O(8) quantum rotors on the Laves graph

Each site of the infinite Laves graph (the cubic (10,3)-a net) has a unit vector n with 8 components, whose squared angular momentum L² has levels l(l + 6). A site has 3 neighbours.
H = ½ Σ L_i² − 30 Σ_⟨ij⟩ n_i·n_j.
Bound the ground-state energy per site, e.

Bounds are rounded outwards (lower ones down, upper ones up). Gaps come from the printed bounds.

Write the coupling as −45n·γn, where the matrix γ has 1/3 on bonds. Then −1 ≤ γ ≤ 1, and dropping L² gives e ≥ −45. Next give each bond the share |γ_ij| of its ends' kinetic energy. Its ground state is rotation invariant, and there it is |γ_ij| times the pendulum L² − 90 cos θ, with cos θ = n_i·n_j, which is tridiagonal on the zonal harmonics C_l, since cos θ C_l = ((l + 6)C_(l+1) + l C_(l−1))/(2l + 6). Its off-diagonal entries are negative, so putting any positive numbers in place of the C_l bounds it by the least ratio of a row's value to its C_l. Successive ratios C_l/C_(l−1) = 0.567, 0.487, 0.42, 0.365, 0.321, 0.299, 0.377, 1, 1, … give at least −51.21. The shares add up to ½ per site, so e ≥ −25.605.

Completing a square gives L_i² ≥ div F_i − F_i² for any tangent field F_i. For a matrix B = b(γ), let F_i be the part of (Bn)_i tangent to the sphere, and s = n_i·(Bn)_i. Then L_i² ≥ 7(B_ii − s) + s² − (Bn)_i², and s² − 7s ≥ −49/4. What is left of H is a quadratic form in unit vectors, which its extreme eigenvalue bounds, so
e ≥ (7/2) tr b − 49/8 − ½ max(b² + 90γ),
with the trace taken per site and the maximum over −1 ≤ γ ≤ 1. Closed walks give tr γ² = 3/3² = 1/3, tr γ⁴ = 15/3⁴ and tr γ⁶ = 87/3⁶, while tr γ = tr γ³ = tr γ⁵ = 0.
b = 7.78 − 5.78γ has tr b = 7.78 and b² + 90γ = 60.5284 + 0.0632γ + 33.4084γ² ≤ 94, so e ≥ −25.895.
b = 9.38 − 5.73γ − 2.48γ² has tr b ≈ 8.55333 and b² + 90γ = 87.9844 − 17.4948γ − 13.6919γ² + 28.4208γ³ + 6.1504γ⁴ ≤ 91.369, so e ≥ −21.873.
b = 9.52 − 4.73γ − 2.4γ² − 1.59γ³ has tr b = 8.72 and b² + 90γ = 90.6304 − 0.0592γ − 23.3231γ² − 7.5696γ³ + 20.8014γ⁴ + 7.632γ⁵ + 2.5281γ⁶ ≤ 90.64, so e ≥ −20.925.
The spherical model's b = √(90 − 90γ) has tr b ≥ 8.9727 by Gauss quadrature, so e ≥ −19.721, which is the spin-wave energy less 49/8, but for rounding and the error of that quadrature.

From above, independent rotors with |ψ|² = exp(κ cos θ) have ⟨cos θ⟩ = m(κ) = I₄(κ)/I₃(κ) and energy (7/8)κm − 45m². At κ = 16, m = 0.79933 and e ≤ −17.561. The bound from a Jastrow state, |ψ|² = exp(−0.13 × potential energy), is only −8.519. If |ψ|² is the distribution of the directions of correlated Gaussian vectors, the bound is only −17.266.

The table collects the lower bounds, by the degree of b. Gaps to −17.561 are relative to the best trial state's |e|, 17.561.
method | e ≥ | gap | seconds
single bonds | −25.605 | 46% | –
degree 1 | −25.895 | 47% | 0.005
degree 2 | −21.873 | 25% | 0.007
degree 3 | −20.925 | 19% | 0.01
degree 5 | −20.115 | 15% | 0.02
degree 8 | −19.807 | 13% | 0.1
square root | −19.721 | 12% | 0.1
So −19.721 ≤ e ≤ −17.561. Second-order perturbation theory gives −(3/2 × 900)/56 ≈ −24.107, below the proved floor. Spin waves give −45 + 7/2 × 8.973 ≈ −13.59, above a trial state.

With the coupling scaled, and the better lower bound's gap relative to the size of the upper bound:
factor | e ≥ (bonds) | e ≥ (square root) | e ≤ | state | gap
1/8 | −1.024 | −0.426 | −0.339 | Jastrow | 26%
1/4 | −3.41 | −1.68 | −1.29 | Gaussian | 30%
1/2 | −9.91 | −6.42 | −5.22 | Gaussian | 23%
2 | −60.93 | −51.72 | −48.78 | product | 6.0%
4 | −137.28 | −123.32 | −119.31 | product | 3.4%
16 | −630.60 | −600.51 | −592.88 | product | 1.3%